Quantum Max Cut on a triangle-free graph with 12 vertices and 21 edges

On 12 qubits, hᵢⱼ = (1 − SWAPᵢⱼ)/2 projects on a singlet. Bound the top eigenvalue λ of Σ hᵢⱼ over the 21 edges 1–2, 1–6, 1–11, 2–3, 2–8, 3–4, 3–9, 3–12, 4–5, 4–11, 5–6, 5–8, 6–7, 6–10, 7–8, 7–11, 8–9, 8–12, 9–10, 10–11, 11–12.

Bounds are rounded outwards (lower ones down, upper ones up). Percentages come from the printed bounds, and the share of λ that the matching achieves is rounded down.

Any state's score bounds λ from below. A maximum cut, {1,2,4,5,7,9,10,12} | {3,6,8,11}, misses 1–2, 4–5, 9–10, and scores 18/2 as a product state. Singlets on the matching 1–6, 2–3, 4–5, 7–8, 9–10, 11–12 leave 1/4 on the other edges, and score 6 + 15/4 = 9.75.

From above, a star of d edges has Σh ≤ (d+1)/2, so the positive parts of 2⟨h⟩ − 1 form a fractional matching. Its dual, yᵢ + yⱼ ≥ 1 with y = 1/2 on every vertex, gives λ ≤ (21 + 6)/2 = 13.5.

Squares of Hermitian operators are nonnegative, and expand by h² = h and {hᵢⱼ, hᵢₖ} = (hᵢⱼ + hᵢₖ − hⱼₖ)/2. Images are under the 4 symmetries generated by (1 2)(3 6)(4 5)(7 12)(8 11)(9 10) and (1 9)(2 10)(3 6)(4 5)(7 12)(8 11).
  (5 − 3h₁,₂ − 2(h₁,₆ + h₁,₁₁))² = 25 − 15h₁,₂ − 11(h₁,₆ + h₁,₁₁) − 3(h₂,₆ + h₂,₁₁) − 2h₆,₁₁, weight 3, 4 images
  (5 − 2(h₃,₄ + h₄,₁₁) − 3h₄,₅)² = 25 − 11(h₃,₄ + h₄,₁₁) − 15h₄,₅ − 3(h₃,₅ + h₅,₁₁) − 2h₃,₁₁, weight 3, 2 images
  (5 − 2(h₁,₆ + h₅,₆ + h₆,₇ + h₆,₁₀))² = 25 − 10(h₁,₆ + h₅,₆ + h₆,₇ + h₆,₁₀) − 2(h₁,₅ + h₁,₇ + h₁,₁₀ + h₅,₇ + h₅,₁₀ + h₇,₁₀), weight 6, 2 images
  (3 − (h₁,₁₁ + h₄,₁₁ + h₇,₁₁ + h₁₀,₁₁ + h₁₁,₁₂))² = 9 − 3(h₁,₁₁ + h₄,₁₁ + h₇,₁₁ + h₁₀,₁₁ + h₁₁,₁₂) − 0.5(h₁,₄ + h₁,₇ + h₁,₁₀ + h₁,₁₂ + h₄,₇ + h₄,₁₀ + h₄,₁₂ + h₇,₁₀ + h₇,₁₂ + h₁₀,₁₂), weight 20, 2 images
  (2 − (h₃,₁₂ + h₈,₁₂ + h₁₁,₁₂))² = 4 − 2(h₃,₁₂ + h₈,₁₂ + h₁₁,₁₂) − 0.5(h₃,₈ + h₃,₁₁ + h₈,₁₁), weight 16, 2 images
The weighted sum is ≥ 0, with constant 4×3×25 + 2×3×25 + 2×6×25 + 2×20×9 + 2×16×4 = 1238. Dropping non-edges, each coefficient of −h should reach 93:
  1–2, 9–10: 2×3×15 = 90, short by 3 each
  1–6, 2–3, 3–9, 6–10: 3×11 + 6×10 = 93
  1–11, 2–8, 8–9, 10–11: 3×11 + 20×3 = 93
  3–4, 5–6: 3×11 + 6×10 = 93
  3–12, 6–7: 6×10 + 16×2 = 92, short by 1 each
  4–5: 2×3×15 = 90, short by 3
  4–11, 5–8: 3×11 + 20×3 = 93
  7–8, 11–12: 20×3 + 16×2 = 92, short by 1 each
  7–11, 8–12: 20×3 + 16×2 = 92, short by 1 each
Since h ≤ 1, λ ≤ (1238 + 15)/93 < 13.4732.

Diagonalization certifies 11.75314 ≤ λ ≤ 11.75315. Measured from the lower end, the stars are 15% off and these squares 15%. At level k of a hierarchy, a semidefinite program finds the best sum of squares of degree-k polynomials in Paulis or swaps:
  Pauli level 1 (27 moments): λ ≤ 17.3820, 48% off
  swap level 1 (488 moments, 0.1 s): λ ≤ 12.1455, 3.3% off
  Pauli level 2 (488 moments, 0.3 s): λ ≤ 11.8996, 1.2% off
  swap level 1 plus products of two edges (2495 moments, 12 s): λ ≤ 11.75342, 0.0024% off

Uncertified ⟨h⟩ at swap level 1 (in brackets, the top eigenstate), for one edge of each symmetry class: 0.73 (0.66) on 1–2, 0.58 (0.63) on 1–6, 0.49 (0.50) on 1–11, 0.53 (0.42) on 3–4, 0.62 (0.59) on 3–12, 0.79 (0.93) on 4–5, 0.44 (0.27) on 4–11, 0.57 (0.45) on 7–8, 0.64 (0.77) on 7–11.

Total spin 6 scores 0. For each lower total spin S, the top eigenvalue, and its bound from swap level 1 with ⟨hS²⟩ = S(S+1)⟨h⟩ imposed:
  S = 5, irrep [11,1], dimension 12 − 1 = 11: x/2 ≈ 3.543, where x³ − 14x² + 60x − 78 = 0; bound 3.557
  S = 4, irrep [10,2], dimension 66 − 12 = 54: 6.645; bound 6.841
  S = 3, irrep [9,3], dimension 220 − 66 = 154: 9.069; bound 9.411
  S = 2, irrep [8,4], dimension 495 − 220 = 275: 11.057; bound 11.240
  S = 1, irrep [7,5], dimension 792 − 495 = 297: 11.436; bound 11.925
  S = 0, irrep [6,6], dimension 924 − 792 = 132: 11.753; bound 12.076
Only S = 0 and 1 have bounds reaching λ.

By the printed squares alone, the matching achieves 9.75/13.4732 ≥ 72.3% of λ.